Barta's bound for the Heisenberg model on a tube of 3 stacked squares

For 12 spins 1/2, H = Σ Sᵢ·Sⱼ over 20 bonds: 1–2, 1–4, 1–5, 2–3, 2–6, 3–4, 3–7, 4–8, 5–6, 5–8, 5–9, 6–7, 6–10, 7–8, 7–11, 8–12, 9–10, 9–12, 10–11, 11–12. Bound the lowest energy E with total Sᶻ = 0, and the step from E to the lowest energy with Sᶻ = 1.

Bounds are rounded outwards (lower ones down, upper ones up) unless marked “about”. Errors and the step's range come from the printed bounds.

Rotating the sublattice {1,3,6,8,9,11} by π about z (Marshall) makes every exchange element −1/2, so E ≥ min Hψ/ψ for any ψ > 0 on the 924 configurations with 6 spins down. By Lieb–Mattis the ground state has spin (6 − 6)/2 = 0, so E is its energy. If a counts antiparallel bonds, ψ = 1 has Hψ/ψ = 5 − a. As a is at most 20 and averages 20×2×6×6/(12×11) = 120/11, −15 ≤ E ≤ −5.909.

Take ψ = tᵃ with t = 1.27. Exchanging an antiparallel bond's spins adds −½t^(the change in a) to the diagonal energy. The worst configuration at each a:
a | configurations | down spins of the worst | Hψ/ψ
20 | 2 | {1,3,6,8,9,11} | −5 − ½(8t⁻⁴ + 8t⁻⁵ + 4t⁻⁶) ≥ −8.225
16 | 20 | {2,4,5,7,9,11} | −3 − ½(4 + 4t⁻² + 4t⁻³ + 4t⁻⁴) ≥ −7.986
15 | 16 | {1,3,6,7,8,9} | −2.5 − ½(t⁵ + 2t⁻¹ + 4t⁻² + 2t⁻³ + 4t⁻⁴ + 2t⁻⁵) ≥ −7.739
14 | 52 | {1,3,5,6,9,11} | −2 − ½(t⁶ + 2 + 5t⁻² + 4t⁻³ + 2t⁻⁴) ≥ −8.009
13 | 96 | {2,4,6,7,8,9} | −1.5 − ½(t³ + 2t + 4 + t⁻¹ + 4t⁻² + t⁻³) ≥ −7.672
12 | 162 | {1,3,5,7,9,11} | −1 − ½(4t² + 8) ≥ −8.226
11 | 176 | {1,3,5,6,7,9} | −0.5 − ½(t⁴ + t³ + 2t² + t + 3 + t⁻¹ + 2t⁻²) ≥ −7.587
10 | 160 | {3,5…9} | −½(2t⁵ + 4t + 4) ≥ −7.844
9 | 144 | {2,3,5,6,7,9} | 0.5 − ½(t⁴ + 2t³ + 4t² + t + 1) ≥ −7.210
8 | 68 | {1,2,5,6,7,8} | 1 − ½(2t⁵ + 2t³ + 2t² + 2t) ≥ −7.236
7 | 16 | {1,2,3,5,6,7} | 1.5 − ½(t⁵ + 2t³ + 4t²) ≥ −5.427
6 | 12 | {1,2,5,6,9,10} | 2 − ½(2t⁶ + 4t⁴) ≥ −7.399
So E ≥ −8.226. Raising t worsens the row a = 12, and lowering it a = 20. Numerically, those values of a hold 12% and 22% of the true state's weight.

For comparison, H is the sum of the stars of 3 and 4 bonds around {1,3,6,8,9,11}, with the minima −(3 + 2)/4 and −(4 + 2)/4, so E ≥ −4×1.25 − 2×1.5 = −8.

The eigenvector certifies −7.53014 ≤ E ≤ −7.53013. Barta's and Rayleigh's bounds, each optimized, with parameters counted after symmetry and errors relative to that upper end:
  tᵃ (1 parameter): −8.226 (9.2%) and −7.366 (2.2%)
  a factor per bond (3 parameters): −8.031 (6.7%) and −7.402 (1.7%)
  + pairs at distance 2 (7 parameters): −7.935 (5.4%) and −7.469 (0.81%)
  + all pairs (8 parameters): −7.881 (4.7%) and −7.475 (0.73%)
Rayleigh's best t is about 1.358, and at its unrounded value Barta's bound is about −11.1.

With 5 spins down, such functions give [−7.163, −6.856]. So by them alone the singlet–triplet gap lies between −7.163 + 7.475 = 0.312 and −6.856 + 7.881 = 1.025. That sector's eigenvector certifies [−6.87173, −6.87172], and the two eigenvectors narrow the difference to [0.6584, 0.65842].